Bosons with frustrated hopping on the body-centred tetragonal lattice at fixed chemical potential: moment bootstrap

Each site of the infinite body-centred tetragonal lattice (square layers, each site above the centre of a square) holds any number of bosons, n = b†b. A site has 4 in-plane bonds and 8 interlayer bonds.
H = Σ_in-plane (b_i†b_j + h.c.) + 3 Σ_interlayer (b_i†b_j + h.c.) + 10 Σ n_i(n_i − 1) − 23 Σ n_i.
Bound e, the lowest energy per site over all particle numbers.

Bounds and proved ranges are rounded outwards (lower ends down, upper ends up). Gaps come from the rounded bounds.

For a first lower bound, dropping (b_i + b_j)†(b_i + b_j) ≥ 0 from every bond leaves 10n(n − 1) − 51n on each site. For n = 0, 1, 2, … this convex function starts 0, −51, −82, −93, −84, −55, so e ≥ −93.

Trial states give the upper bounds −55.54 from a mean-field product with ⟨n⟩ = 2.45 and |⟨b⟩| = 1.49; −55.63 from a product of clusters of 4 sites.

The bootstrap works with the moments of a large periodic lattice's ground state, which stays a ground state when averaged over the space group, complex conjugation and the global phase. Let 1 be a neighbour of site 0 across an in-plane bond and 2 be a neighbour across an interlayer bond, and average over the choices. Then
e = −23⟨n⟩ + 10⟨b†²b²⟩ + 4⟨b₀†b₁⟩ + 24⟨b₀†b₂⟩.
Minimizing this under constraints that the ground state obeys gives a lower bound. For any operators O, the matrix ⟨O†O′⟩ is positive (positivity), and ⟨[H, O]⟩ = 0 (stationarity). As no O can lower the energy, the matrix G(O, O′) = ½⟨O†[H, O′] + O′†[H, O]⟩ is positive too (stability). For example,
G(b, b) = 23⟨n⟩ − 20⟨b†²b²⟩ − 4⟨b₀†b₁⟩ − 24⟨b₀†b₂⟩
G(b†, b†) = −23 + 17⟨n⟩ + 20⟨b†²b²⟩ + 4⟨b₀†b₁⟩ + 24⟨b₀†b₂⟩
G(n, n) = −4⟨b₀†b₁⟩ − 24⟨b₀†b₂⟩
G(b², b²) = 26⟨b†²b²⟩ − 40⟨b†³b³⟩ − 8⟨b₀†²b₀b₁⟩ − 48⟨b₀†²b₀b₂⟩
G(b†b², b†b²) = 3⟨b†²b²⟩ − 37⟨b†³b³⟩ − 20⟨b†⁴b⁴⟩ − 8⟨b₀†²b₀b₁⟩ − 48⟨b₀†²b₀b₂⟩ − 4⟨b₀†³b₀²b₁⟩ − 24⟨b₀†³b₀²b₂⟩
G(b†², b†²) = −52 + 136⟨n⟩ + 214⟨b†²b²⟩ + 40⟨b†³b³⟩ + 16⟨b₀†b₁⟩ + 96⟨b₀†b₂⟩ + 8⟨b₀†²b₀b₁⟩ + 48⟨b₀†²b₀b₂⟩
G(b, b†b²) = 3⟨b†²b²⟩ − 20⟨b†³b³⟩ − 4⟨b₀†²b₀b₁⟩ − 24⟨b₀†²b₀b₂⟩

The first rung is positivity for the operators 1, b₀², b₀³, and b, b† and n on site 0 and its 12 neighbours. Later rungs add stationarity and stability, which grow with the moments in use, and these groups of operators with their adjoints (not counting any that the first rung has):
hops (24 operators): b_i†b_j, n_j on bonds at site 0
cubics (122 operators): b_i, n_i b_i, n_i b_j, b_i†b_j² on the hops' bonds
pairs (49 operators): b_i², b_i b_j there
quartics (73 operators): b_i†²b_i², b_i†²b_i b_j, n_i n_j there
integers: ⟨O†(n₀ − m)(n₀ − m − 1)O′⟩ is positive, for m = 0…3 and O of degree 2 or less
Each dual certificate is checked in interval arithmetic. Its residual is controlled by a priori bounds ⟨b†ᵏbᵏ⟩ ≤ 3.6, 9.1, 21, 44, … for k = 1, 2, …, which follow from G(bᵏ, bᵏ) ≥ 0.

Each row keeps the earlier constraints. Where there was a choice, the first column shows the gap that each candidate would leave, and the best was taken. Gaps to −55.63 are relative to the size of the best trial state's hopping energy, which is 44.6.
gap if added | added | moments | largest matrix | e ≥ | gap | seconds (other candidates excluded)
– | first rung | 19 | 14 | −70.23 | 33% | 0.04
– | stationarity and stability | 36 | 14 | −70.23 | 33% | 0.06
hops 4.9%, cubics 8.4%, pairs 33%, quartics 21%, integers 30%* | hops | 313 | 38 | −57.83 | 4.9% | 0.6
cubics 3.2%, pairs 3.6%, quartics 2.6%, integers 4.9%* | quartics | 842 | 111 | −56.81 | 2.6% | 4
cubics 2.2%, pairs 2.6%, integers 2.5% | cubics | 2486 | 111 | −56.61 | 2.2% | 48
pairs 2.2%, integers 2.2% | pairs | 2486 | 111 | −56.61 | 2.2% | 47
– | integers | 2486 | 111 | −56.61 | 2.2% | 65
The last rung has 110 stationarity equations. Its gap is 3.8% without stability, 3.2%* without quartics, 2.8% without hops, 2.5% without cubics and still 2.2% without any one of stationarity, pairs or integers. An asterisk means that the solver stalled short of the optimum, and the entry is the best that was certified with those constraints or some of them.

Some optimal moments of the first and last rungs follow. They are uncertified, and quantities at an optimum use their unrounded values. Extremizing a moment on the last rung, with the energy held below the best trial state's, proves a range for it. A dash marks a first-rung moment that isn't in e, or a range that wasn't calculated.
moment | first rung | last rung | proved range
⟨n⟩ | 2.65 | 2.46 | 2.35 to 2.53
⟨b†²b²⟩ | 4.37 | 4.52 | 4.09 to 4.77
⟨b₀†b₁⟩ | 2.65 | 2.20 | 1.96 to 2.28
⟨b₀†b₂⟩ | −2.650 | −2.249 | –
⟨n₀n₁⟩ | – | 6.048 | –
⟨b†³b³⟩ | – | 5.888 | –
At the last optimum, G(b, b†b²)² ≤ G(b, b) G(b†b², b†b²) reads 8.31² ≤ 11.4 × 26.2. The density is strictly between 2 and 3, which excludes a Mott insulator of integer filling. In all, −56.61 ≤ e ≤ −55.63. Fitted to the last rung's moments, the operator A ≈ b₀ + 0.4n₀b₀ + 0.19 Σ_in-plane b_j + 0.2 Σ_interlayer b_j − 0.01n₀ Σ_in-plane b_j − 0.019n₀ Σ_interlayer b_j − 0.0067 Σ_in-plane n_j b_j + 0.075 Σ_interlayer n_j b_j has ⟨A†A⟩ = 0.00091 before rounding, against 2.5 for its first term alone, so its square is a nearly tight constraint.

With stationarity, stability, hops, quartics and cubics added, at other chemical potentials:
coefficient of Σ n | e ≥ | trial state's e | ⟨n⟩
−13 | −34.58 | −33.72 | 1.83 to 2.01
−18 | −44.95 | −44.02 | 2.09 to 2.27
−28 | −69.57 | −68.52 | 2.61 to 2.78
−33 | −83.81 | −82.70 | 2.87 to 3.04